Ground-state bootstrap of a Fermi–Pasta–Ulam–Tsingou chain with fixed ends

On the whole of ℝ³, with ħ = 1, H = 0.5p_x² + 0.5p_y² + 0.25p_z² + V and
  V = [x⁴ + (y − x)⁴ + (z − y)⁴ + z⁴].
Bound the ground energy E₀ on both sides.

Bounds, including derived ones, are rounded outwards (lower ones down, upper ones up). Widths, growth factors and percentages come from the printed numbers, and keep two significant digits.

Expanded, V = 2x⁴ − 4x³y + 6x²y² − 4xy³ + 2y⁴ − 4y³z + 6y²z² − 4yz³ + 2z⁴. The ground state is invariant under (x, y, z) → (−x, −y, −z). The partial derivatives of V are
  V_x = 8x³ − 12x²y + 12xy² − 4y³
  V_y = −4x³ + 12x²y − 12xy² + 8y³ − 12y²z + 12yz² − 4z³
  V_z = −4y³ + 12y²z − 12yz² + 8z³
Stationarity, ⟨[H, O]⟩ = 0, gives
  O = xp_x: ⟨p_x²⟩ = 8⟨x⁴⟩ − 12⟨x³y⟩ + 12⟨x²y²⟩ − 4⟨xy³⟩
  O = yp_y: ⟨p_y²⟩ = −4⟨x³y⟩ + 12⟨x²y²⟩ − 12⟨xy³⟩ + 8⟨y⁴⟩ − 12⟨y³z⟩ + 12⟨y²z²⟩ − 4⟨yz³⟩
  O = zp_z: ⟨p_z²⟩ = −8⟨y³z⟩ + 24⟨y²z²⟩ − 24⟨yz³⟩ + 16⟨z⁴⟩
  O = xp_y − yp_x: −4⟨x⁴⟩ + 4⟨x³y⟩ − 4⟨xy³⟩ − 12⟨xy²z⟩ + 12⟨xyz²⟩ − 4⟨xz³⟩ + 4⟨y⁴⟩ = 0
  O = 0.5xp_z − zp_x: −8⟨x³z⟩ + 12⟨x²yz⟩ − 2⟨xy³⟩ − 6⟨xy²z⟩ − 6⟨xyz²⟩ + 4⟨xz³⟩ + 4⟨y³z⟩ = 0
So E₀ = ⟨ε⟩, with ε = 6x⁴ − 12x³y + 18x²y² − 12xy³ + 6y⁴ − 12y³z + 18y²z² − 12yz³ + 6z⁴.

Every state has ⟨O†O⟩ ≥ 0, and the ground state also has ⟨O†[H, O]⟩ ≥ 0, as O cannot lower its energy. For O = ∂_x + W, with a polynomial W, these are ⟨P⟩ ≥ 0 and ⟨N⟩ ≥ 0, where
  P = xV_x + W² − W_x, N = ½V_xx − 2WV_x + 0.5W_x² + 0.5W_y² + 0.25W_z², and likewise in the other variables, with their own ⟨p²⟩ from above as the first term of P.

From below:
  O = ∂_x + 1.7x − 0.6y − 0.1z: P₁ = 8x⁴ − 12x³y + 12x²y² − 4xy³ + 2.89x² − 2.04xy − 0.34xz + 0.36y² + 0.12yz + 0.01z² − 1.7
  O = ∂_y − 0.6x + 1.8y − 0.6z: P₂ = −4x³y + 12x²y² − 12xy³ + 8y⁴ − 12y³z + 12y²z² − 4yz³ + 0.36x² − 2.16xy + 0.72xz + 3.24y² − 2.16yz + 0.36z² − 1.8
  O = ∂_z − 0.1x − 0.6y + 2.1z: P₃ = −8y³z + 24y²z² − 24yz³ + 16z⁴ + 0.01x² + 0.12xy − 0.42xz + 0.36y² − 2.52yz + 4.41z² − 2.1
  ε − 0.5P₁ − 0.5P₂ − 0.25P₃ = 2x⁴ − 4x³y + 6x²y² − 4xy³ + 2y⁴ − 4y³z + 6y²z² − 4yz³ + 2z⁴ − 1.6275x² + 2.07xy − 0.085xz − 1.89y² + 1.65yz − 1.2875z² + 2.275
This equals 1.6 + vᵀGv, where the positive pivots of G's Gaussian elimination show that it is a sum of squares:
  v = (z², yz, y², xz, xy, x², 1), G = [2, −2, 0.976, 0, −0.075, −0.174, −0.64375; −2, 4.048, −2, 0.075, 0.08, −0.004, 0.825; 0.976, −2, 2, −0.08, −2, 1.05, −0.945; 0, 0.075, −0.08, 0.348, 0.004, 0, −0.0425; −0.075, 0.08, −2, 0.004, 3.9, −2, 1.035; −0.174, −0.004, 1.05, 0, −2, 2, −0.81375; −0.64375, 0.825, −0.945, −0.0425, 1.035, −0.81375, 0.675], pivots ≈ 2.0, 2.0, 1.0, 0.34, 0.079, 0.87, 0.033
Hence E₀ ≥ 1.6.

From above:
  O = ∂_x + 3.7x − 0.2y − 0.1z: N₄ = −59.2x⁴ + 92x³y + 1.6x³z − 93.6x²y² − 2.4x²yz + 34.4xy³ + 2.4xy²z − 1.6y⁴ − 0.8y³z + 12x² − 12xy + 6y² + 6.8675
  O = ∂_y − 0.2x + 3.7y − 0.2z: N₅ = −1.6x⁴ + 34.4x³y − 1.6x³z − 93.6x²y² + 4.8x²yz + 92xy³ − 9.6xy²z + 4.8xyz² − 1.6xz³ − 59.2y⁴ + 92y³z − 93.6y²z² + 34.4yz³ − 1.6z⁴ + 6x² − 12xy + 12y² − 12yz + 6z² + 6.875
  O = ∂_z − 0.1x − 0.2y + 5z: N₆ = −0.8xy³ + 2.4xy²z − 2.4xyz² + 1.6xz³ − 1.6y⁴ + 44.8y³z − 124.8y²z² + 123.2yz³ − 80z⁴ + 6y² − 12yz + 12z² + 6.275
  −ε − 0.13N₄ − 0.14N₅ − 0.099N₆ = 1.92x⁴ − 4.776x³y + 0.016x³z + 7.272x²y² − 0.36x²yz − 5.2728xy³ + 0.7944xy²z − 0.4344xyz² + 0.0656xz³ + 2.6544y⁴ − 5.2112y³z + 7.4592y²z² − 5.0128yz³ + 2.144z⁴ − 2.4x² + 3.24xy − 3.054y² + 2.868yz − 2.028z² − 2.4765
This equals −3.9 + vᵀGv:
  v = (z², yz, y², xz, xy, x², 1), G = [2.144, −2.5064, 1.19, 0.0328, −0.1, −0.099, −1.014; −2.5064, 5.0792, −2.6056, −0.1172, 0.4, −0.17, 1.434; 1.19, −2.6056, 2.6544, −0.0028, −2.6364, 1.31, −1.527; 0.0328, −0.1172, −0.0028, 0.198, −0.01, 0.008, 0; −0.1, 0.4, −2.6364, −0.01, 4.652, −2.388, 1.62; −0.099, −0.17, 1.31, 0.008, −2.388, 1.92, −1.2; −1.014, 1.434, −1.527, 0, 1.62, −1.2, 1.4235], pivots ≈ 2.1, 2.1, 1.3, 0.19, 0.053, 0.60, 0.068
Hence E₀ ≤ 3.9.

Give weight 1 to x, y and z and weight 2 to each momentum. Both conditions, for all O up to a total weight, and stationarity, for products of two such O, form a semidefinite program in the moments. Its least and greatest ⟨H⟩ bound E₀, and its duals are checked exactly. The width between the bounds is relative to the zero-point energy, E₀ − min V ≈ 2.40.

constraints | free moments | lower | upper | width | seconds
⟨V⟩ with position moments only | 21 | 0 | none | — | 0.03
weight 2, without ⟨O†[H, O]⟩ ≥ 0 | 18 | 1.69 | none | — | 0.03
weight 2 (13 operators) | 18 | 1.69 | 3.50 | 0.75 | 0.05
weight 3 (32 operators) | 52 | 2.3914 | 2.464 | 0.030 | 0.2
weight 4 (71 operators) | 109 | 2.396995 | 2.39790 | 3.8×10⁻⁴ | 2
weight 5 (140 operators) | 225 | 2.39703412 | 2.3970364 | 9.5×10⁻⁷ | 36

Trial states give E₀ ≤ 2.66 (Hartree product) and E₀ ≤ 2.39703437 (24 oscillator states a variable). The bootstrap's upper bound passes the first at weight 3.

With constraints left out at weight 4, each bound's distance from the opposite end of the best interval, [2.39703412, 2.39703437], grows by the factor in brackets:

restriction | lower | upper
no product of two momenta | 2.39661 (×11) | 2.3982 (×1.3)
no O above weight 2 mixes variables | 2.19 (×5300) | 2.79 (×450)
⟨O†O⟩ only without momenta | 2.01 (×9800) | 2.55 (×180)
⟨O†[H, O]⟩ ≥ 0 only to weight 3, stationarity kept | 2.3914 (×140) | 2.464 (×77)
no O of weight 4 acts on y | 2.3949 (×54) | 2.429 (×37)

The same constraints bound other means. The further columns are uncertified.

mean of | certified at weight 4 | a loose optimum at weight 2, without ⟨O†[H, O]⟩ ≥ 0 | Hartree product state
x² | [0.24260, 0.24307] | 0.34 | 0.20
y² | [0.26272, 0.26335] | 0.37 | 0.18
z² | [0.19033, 0.19073] | 0.28 | 0.15
xy | [0.08902, 0.08950] | 0.13 | 0 within 10⁻⁴
yz | [0.07866, 0.07907] | 0.12 | 0 within 10⁻⁴
xz | [0.03836, 0.03869] | 0.063 | 0 within 10⁻⁴
x⁴ | [0.16316, 0.16349] | 0.12 | 0.11
p_x² | [1.20338, 1.20413] | 0.86 | 1.28

O = 0.36x + 0.5y + z − 0.02x³ − 0.03x²y has zero mean, ⟨O[H, O]⟩ ≤ 0.4298 and ⟨O²⟩ ≥ 0.4166, so E₁ − E₀ ≤ 1.032 (diagonalization gives 1.027). The variance of x is at least 0.242, so the dipole sum rule makes its polarizability at least 4 × 0.242² ≥ 0.234. A Gaussian with variances 0.19, 0.17 and 0.15 gives E₀ ≤ 2.682, above the best upper bound by 12% of the zero-point energy.